A donor in a parabolic wire and a transverse magnetic field

The confinement has ω_x = 2 and ω_z = 2, and B = 2 lies along z. In effective atomic units and without spin, H = ½(p + A)² + 2x² + 2z² − 1/r, with A = (0, 2x, 0). Enclose E, the lowest level with odd parity under (x, y) → (−x, −y) and even parity under z → −z, in the 3D continuum.

Bounds, including intermediate ones, are rounded outwards (lower ones down, upper ones up). Gaps and percentages come from the printed numbers.

Expanded, H = H₀ − 1/r with H₀ = ½p² + 4x² + 2z² + 2x p_y. Its normal modes have Ω⁴ − 8Ω² = 0, or Ω = 0 and 2.828; Ω = 2 along z. So its spectrum in the sector starts at E₀ ≈ 2.414.

By the diamagnetic inequality, 0.255(p + A)² − 1/r ≥ −0.5/0.51. The rest of H is at least 1.5544, so E ≥ 0.5740. Giving 0.145p² to the attraction puts its level n = 2 at −0.125/0.29. Then H₀ − 0.145p² has Ω⁴ − 5.68Ω² = 0, or Ω = 0 and 2.3833; Ω = 1.6852 along z, so it's at least 2.0342. Together, E ≥ 1.6031. From above, the trial function r e^(−λr) with nℓ, m = 2p, −1 has ⟨H⟩ = 0.5λ² − 0.5λ − 1 + 15/λ², and λ = 2.5 gives E ≤ 3.275.

To prove E ≥ ε, show that H − ε has no negative eigenvalue. For a share t of the kinetic energy, write H − ε = [t(p² + λ²)/2 − 1/r] + W. The bracket is diagonal in the Sturmians, which are Coulomb functions with the common exponent λ and ⟨1/r⟩ = 1. Its entries are tλn − 1, with n = radial nodes + ℓ + 1, so only the first few are negative. If W ≥ 0, then W ≥ WP(PWP)⁻¹PW for any projector P (Aronszajn), and with P on a few Sturmians that leaves a finite matrix.

Now P takes all Sturmians with n ≤ N. The upper bound is Rayleigh–Ritz's in the same shells, with its own λ, and both are checked in interval arithmetic.
N | functions | λ | t | lower | upper | gap/binding | seconds, given λ
2 | 2 | 2.7 | 0.16 | 1.62 | 2.82 | 2.3 | 0.03
3 | 4 | 2 | 0.22 | 1.69 | 2.52 | 1.6 | 0.03
4 | 10 | 1.5 | 0.28 | 1.72 | 2.15 | 0.83 | 0.03
6 | 28 | 2 | 0.193 | 1.77 | 1.978 | 0.40 | 0.05
8 | 60 | 2.5 | 0.135 | 1.815 | 1.928 | 0.22 | 0.08
11 | 140 | 3 | 0.096 | 1.856 | 1.907 | 0.099 | 0.08
15 | 336 | 4 | 0.057 | 1.885 | 1.8976 | 0.024 | 0.4
17 | 480 | 4 | 0.056 | 1.8907 | 1.8965 | 0.011 | 1
With E₀ ≈ 2.41421, the binding energy obeys 0.5177 ≤ E₀ − E ≤ 0.5236, and relative gaps use its lower end. The earlier lower bounds fall short of the best upper one by 255% (diamagnetic inequality) and 57% (shared kinetic energy).

Keeping only the lowest angular momenta, at N = 11 and the same λ, with t searched afresh:
max ℓ | its weight in ψ at N = 17 (uncertified) | lower | upper
1 | 0.8035 | 1.66 | 2.35
3 | 0.1467 | 1.76 | 2.07
5 | 0.0365 | 1.816 | 1.963
7 | 0.0097 | 1.845 | 1.923

The best Ritz function's moments (uncertified), with the first trial's in brackets, are ⟨1/r⟩ ≈ 0.792 (1.25), ⟨x²⟩ ≈ 0.230 (0.480), ⟨y²⟩ ≈ 2.35 (0.480), ⟨z²⟩ ≈ 0.237 (0.240) and ⟨L_z⟩ ≈ −0.0396 (−1.00).

Other levels, bounded the same way:
sector | level | lower | upper | level − E ≥ | ≤
even m, even in z | 1 | 0.96355 | 0.96365 | −0.93295 | −0.92705
even m, odd in z | 1 | 3.53031 | 3.53128 | 1.63381 | 1.64058

Varying B:
B | E₀ | binding at least | at most
0.7 | 2.059 | 0.360 | 0.378
1.4 | 2.221 | 0.435 | 0.451
2 | 2.414 | 0.5177 | 0.5236
2.8 | 2.720 | 0.630 | 0.642